Random isotopes in a harmonic rock-salt lattice: the zero-point energy

Atoms of mass 1 on the infinite rock-salt lattice (simple cubic, with A and B sites alternating) have one displacement x each. An A site (1/2 of all) has 6 neighbours, and a B site has 6 neighbours. A bond costs ½K(x_i − x_j)², with K = 1. Independently, with probability 1/5, each A atom has its mass multiplied by 4.
Bound the quantum ground-state energy per atom, e, with ħ = 1.

Bounds and ranges, including those in percent, are rounded outwards (lower ends down, upper ends up). Gaps and other percentages come from the printed bounds.

Let ξ = 1 or 1/4 be the factor on an A atom's inverse mass, so that ξ_k = ⟨ξᵏ⟩ = 0.85, 13/16, 0.803125, 205/256. With D the force-constant matrix in mass-weighted coordinates, e = ½ tr √D per atom. This is 1.1937648 to 1.1938085 if every ξ = 1, and 0.8980038 to 0.8980335 if every ξ = 1/4. It is jointly concave in the ξ's and, as a trace norm, jointly convex in their square roots. By Jensen's inequality, the uniform crystal with ξ = 0.85 gives e ≤ 1.147274, and that with ξ = 0.81 = ⟨√ξ⟩² gives e ≥ 1.134161. With Φ the force constants, D has the spectrum of D′ = √Φ M⁻¹ √Φ, which is linear in the ξ's. Raising one ξ lowers D′^(−1/2), and with it the slope of e in any other, so e is also concave in the probability. Two pure domains thus give e ≥ 4/5 × 1.1937648 + 1/5 × 0.8980038 ≥ 1.134612.

At most μ₀ = 1 mode per atom can have ω > 0. The moments μ_k = tr Dᵏ per atom are sums over closed walks on the atoms. Staying has the weight 6/m on A and 6/m on B, and stepping along a bond −K/m. Using one A atom j times brings a factor ξ_j:
μ₁ = 3 + 3ξ₁ = 5.55
μ₂ = 18 + 6ξ₁ + 18ξ₂ = 37.725
μ₃ = 108 + 54ξ₁ + 54ξ₂ + 108ξ₃ = 284.5125
μ₄ = 648 + 432ξ₁ + 468ξ₂ + 54ξ₁² + 432ξ₃ + 648ξ₄ = 2300.32125

Now 2e sums ω over the modes, and μ_k sums ω²ᵏ. By Hölder's inequality, e ≤ ½√(μ₀μ₁) ≤ 1.1780 and e ≥ ½√(μ₁³/μ₂) ≥ 1.0643. Polynomials that are nonnegative for ω ≥ 0 and have no odd power beyond ω, summed over the modes, do better:
(ω − 1.5)²(ω − 3)²(ω² + 9ω + 24.75) = ω⁶ − 27ω⁴ + 379.6875ω² − 820.125ω + 501.1875 ≥ 0, so 1640.25e ≤ 501.1875μ₀ + 379.6875μ₁ − 27μ₂ + μ₃, or e ≤ 1.1428.
ω(ω − 2)²(ω − 3)²(31ω³ + 310ω² + 1111ω + 1500) = 31ω⁸ − 842ω⁶ + 8623ω⁴ − 50004ω² + 54000ω ≥ 0, so 108000e ≥ 50004μ₁ − 8623μ₂ + 842μ₃ − 31μ₄, or e ≥ 1.1154.

Such polynomials with n double roots need the moments up to μ_2n, and the best roots are Gauss nodes. The moments are exact, from an expansion in the fluctuations of ξ with the listed number of terms.
n | μ_2n/μ_(2n−1) | terms | e ≥ | e ≤ | gap/upper bound | seconds from n − 1 to n
2 | 8.09 | 123 | 1.1157 | 1.1413 | 2.2% | 0.002
3 | 8.88 | 643 | 1.1277 | 1.1364 | 0.77% | 0.005
4 | 9.44 | 2984 | 1.1320 | 1.1353 | 0.29% | 0.009
5 | 9.84 | 13720 | 1.13356 | 1.13498 | 0.13% | 0.03
6 | 10.1 | 59494 | 1.13409 | 1.13486 | 0.068% | 0.1
8 | 10.5 | 1119868 | 1.134473 | 1.134763 | 0.026% | 4
The moments haven't caught up with the lower bound from uniform crystals, and 1.134612 ≤ e ≤ 1.134763.

The random mixture lies at most 0.014% above two pure domains. At other probabilities, with n = 7 or the domains for the lower bound:
probability | μ₁ | μ₂ | e ≥ | e ≤ | excess over domains
0.1 | 5.775 | 39.8625 | 1.164188 (domains) | 1.164333 | at most 0.013%
0.25 | 5.4375 | 36.65625 | 1.119824 (domains) | 1.120023 | at most 0.018%
0.5 | 4.875 | 31.3125 | 1.045884 (domains) | 1.046115 | at most 0.023%
0.75 | 4.3125 | 25.96875 | 0.971944 (domains) | 0.972151 | at most 0.022%
0.9 | 3.975 | 22.7625 | 0.927579 (domains) | 0.927749 | at most 0.019%